A moment bootstrap for the infinite-U Hubbard model on the Bernal bilayer of honeycomb lattices at n = 1/4

Spin-½ electrons move on an infinite two-dimensional lattice with sites A, B, C and D in each cell, and the operators c are projected so that no site is doubly occupied. Each cell's bonds, with the far end's cell offset in brackets, are of two types:
  α (in the layers): A–B, C–D, B–A(1,0), D–C(1,0), B–A(0,1), D–C(0,1), with t = 1
  β (between the layers): B–C, with t = 0.25
Coordination numbers are 3 for A and D, and 4 for B and C.

  H = −Σ_bonds t T_ij,

with T_ij = Σ_σ (c†_iσ c_jσ + h.c.) and n_i = n_i↑ + n_i↓. There are n = 1/4 electrons per site, or 1 per cell, and e is the ground-state energy per site. Which families of operators raise the lower bound on e most?

Bounds on e are rounded outwards (lower ones down, upper ones up). Gaps and percentages come from the rounded bounds.

For any operators O_a, the matrix ⟨O_a† O_b⟩ is positive semidefinite. The expectation values (moments) of a ground state averaged over the symmetries of H obey this. So the least energy of all symmetric moments that do, and that have the given density, is a lower bound, which a sum of squares certifies. Sites are named by position, so B10 is site B of cell (1,0). The equations of motion
  [c↑(A11), H] = −[c↑(B01) + c↑(B10) + c↑(B11)] + 0.5 n(A11) [c↑(B01) + c↑(B10) + c↑(B11)] − (S(A11)·σ [c(B01) + c(B10) + c(B11)])↑,
  [c↑(B00), H] = −[c↑(A00) + c↑(A01) + c↑(A10)] − 0.25 c↑(C00) + 0.5 n(B00) [c↑(A00) + c↑(A01) + c↑(A10)] − (S(B00)·σ [c(A00) + c(A01) + c(A10)])↑ + 0.125 n(B00) c↑(C00) − 0.25(S(B00)·σ c(C00))↑
suggest which O to try, with S_i the spin at i and σ the Pauli matrices.

Positive density matrices on single bonds, kept throughout, give e ≥ −0.78191. At that optimum the amplitudes g = ⟨c†_i↑ c_j↑⟩ around site B have Σg² = 3 × 0.125² + 0.130² ≈ 0.064, within Pauli's limit ⟨n↑⟩(1 − ⟨n↑⟩) = 0.130 × 0.870 ≈ 0.113. Operators are taken from windows: those of radius 0 to 4, counted in bonds, around the sites A00 B00 A01 A10 hold 4, 11, 29, 50 and 77 sites. Taking as O every c_i and c†_i in the largest window gives −0.64511. That optimum has Σg² = 3 × 0.106² + 0.033² ≈ 0.035. The site is empty, spin up or spin down with probabilities 0.747, 0.1265 and 0.1265, and Cauchy–Schwarz limits Σg² to 0.747 × 0.1265 ≈ 0.094. With windows of radius 0, 1, 2, 3 and 4 this bound is −0.78191, −0.69881, −0.65811, −0.65065 and −0.64511.

Upper bounds come from trial states. Uncorrelated sites, filled at random, have energy 0. A Fermi sea with one fixed spin direction on each site (a net spin of 0.12 per site) gives e ≤ −0.54913. Separate strips holding 6/7 of the bonds, in matrix-product states of bond dimension 50, give e ≤ −0.52186. A gap is the distance from a lower bound to −0.54913, relative to the energy 0.54913 gained over the uncorrelated sites.

Each round now tries every remaining family and keeps the best. One-site operators fill the window of radius 2, and the others that of radius 1, which has 10 bonds. Here a pair i, j is a bond; a triple i, j, k is any three connected sites; l is two bonds from i; ñ_i = n_i − 2/3. Adjoints and all spin components are included. The 5-site ρ is the density matrix of the sites B00 C00 D00 A01 A10. A ground state also has ⟨[H, O]⟩ = 0, which is tried for number-conserving O of low degree whose equation needs no new moments. Trials above a size limit were skipped. Each entry is the rise of the rounded lower bound, in percent of the distance 0.09598 from −0.64511 to the upper bound, and 0 stands for anything under 0.05.
family | new moments at first | round 1 | round 2 | round 3 | round 4 | round 5 | round 6
{n_i, S_i, c†_i c_j} | 146 | 0 | 3.3 | 0.1 | 0.1 | 0.1 | 0.1
c_i c_j | 18 | 0 | 0.4 | 0 | 0 | 0 | 0
ñ_i c_j | 163 | 7.4 | 5.0 | kept | kept | kept | kept
S_i c_j | 188 | 17.7 | kept | kept | kept | kept | kept
S_i S_j | 24 | 0 | 0 | 0 | 0 | 0 | 0
ñ_i ñ_j | 12 | 0 | 0 | 0 | 0 | 0 | 0
c†_i c_j c_k | 1177 | 12.8 | not tried | not tried | not tried | not tried | not tried
c_i c_j c_k | 149 | 0 | 0 | 0.3 | 0.5 | 0.2 | 0.3
c†_i c_l | 93 | 0 | 0 | 0 | 0 | 0 | 0
c_i c_l | 59 | 0 | 0 | 0.2 | 0.2 | 0 | 0
ñ_i c_l | 351 | 2.1 | 1.1 | 1.5 | kept | kept | kept
5-site ρ | 289 | 0 | 2.5 | 0.5 | 0.5 | kept | kept
⟨[H, O]⟩ = 0 | 0 | no equations | 0 | 0.4 | 0.2 | 0.3 | kept
Once S_i c_j is in, the gain from {n_i, S_i, c†_i c_j} grows from 0% to 3.3%. Once S_i c_j is in, the gain from 5-site ρ grows from 0% to 2.5%. Most of what {n_i, S_i, c†_i c_j} offered in round 2 is also supplied by ñ_i c_j.

In the ladder each row adds to those above it. The last columns are some uncertified means at one optimum. Sums and limits use their unrounded values.
added | moments | largest matrix | seconds for this solve alone | lower bound | gap | T_ij on α | T_ij on β | S_i·S_j on α | S_i·S_j on β | Σg² | its Cauchy–Schwarz limit
bonds only | 8 | 2 | <0.1 | −0.78191 | 42% | 0.500 | 0.521 | 0.000 | 0.000 | 0.064 | 0.096
c_i | 80 | 77 | 0.1 | −0.64511 | 17% | 0.425 | 0.130 | −0.005 | −0.028 | 0.035 | 0.094
S_i c_j | 268 | 97 | 0.5 | −0.62810 | 14% | 0.414 | 0.115 | 0.001 | 0.004 | 0.033 | 0.095
ñ_i c_j | 472 | 117 | 1 | −0.62333 | 14% | 0.411 | 0.117 | 0.002 | 0.010 | 0.032 | 0.095
ñ_i c_l | 933 | 153 | 3 | −0.62192 | 13% | 0.410 | 0.123 | 0.002 | 0.011 | 0.032 | 0.094
5-site ρ | 1183 | 153 | 4 | −0.62140 | 13% | 0.409 | 0.123 | 0.001 | 0.001 | 0.032 | 0.094
⟨[H, O]⟩ = 0 | 1183 | 153 | 3 | −0.62115 | 13% | 0.409 | 0.125 | 0.001 | 0.002 | 0.032 | 0.095
c_i c_j c_k | 1264 | 153 | 4 | −0.62089 | 13% | 0.409 | 0.124 | 0.001 | 0.001 | 0.032 | 0.095

From the bound −0.62089 after round 6, leaving out c_i costs 0.04831; S_i c_j costs 0.00904; ñ_i c_j costs 0.00348; ñ_i c_l costs 0.00137; ⟨[H, O]⟩ = 0 costs 0.00036; 5-site ρ costs 0.00033; c_i c_j c_k costs 0.00026.

The gap 0.07176 of the best bound splits among the terms of H by the difference of their uncertified means:
term | coefficient per site | mean in the bound | in the best trial state | part of the gap
T_ij on α bonds | −1.5 | 0.409 | 0.363 | 0.069
T_ij on β bonds | −0.0625 | 0.124 | 0.082 | 0.003

Result: −0.62089 ≤ e ≤ −0.54913, a gap of 13%.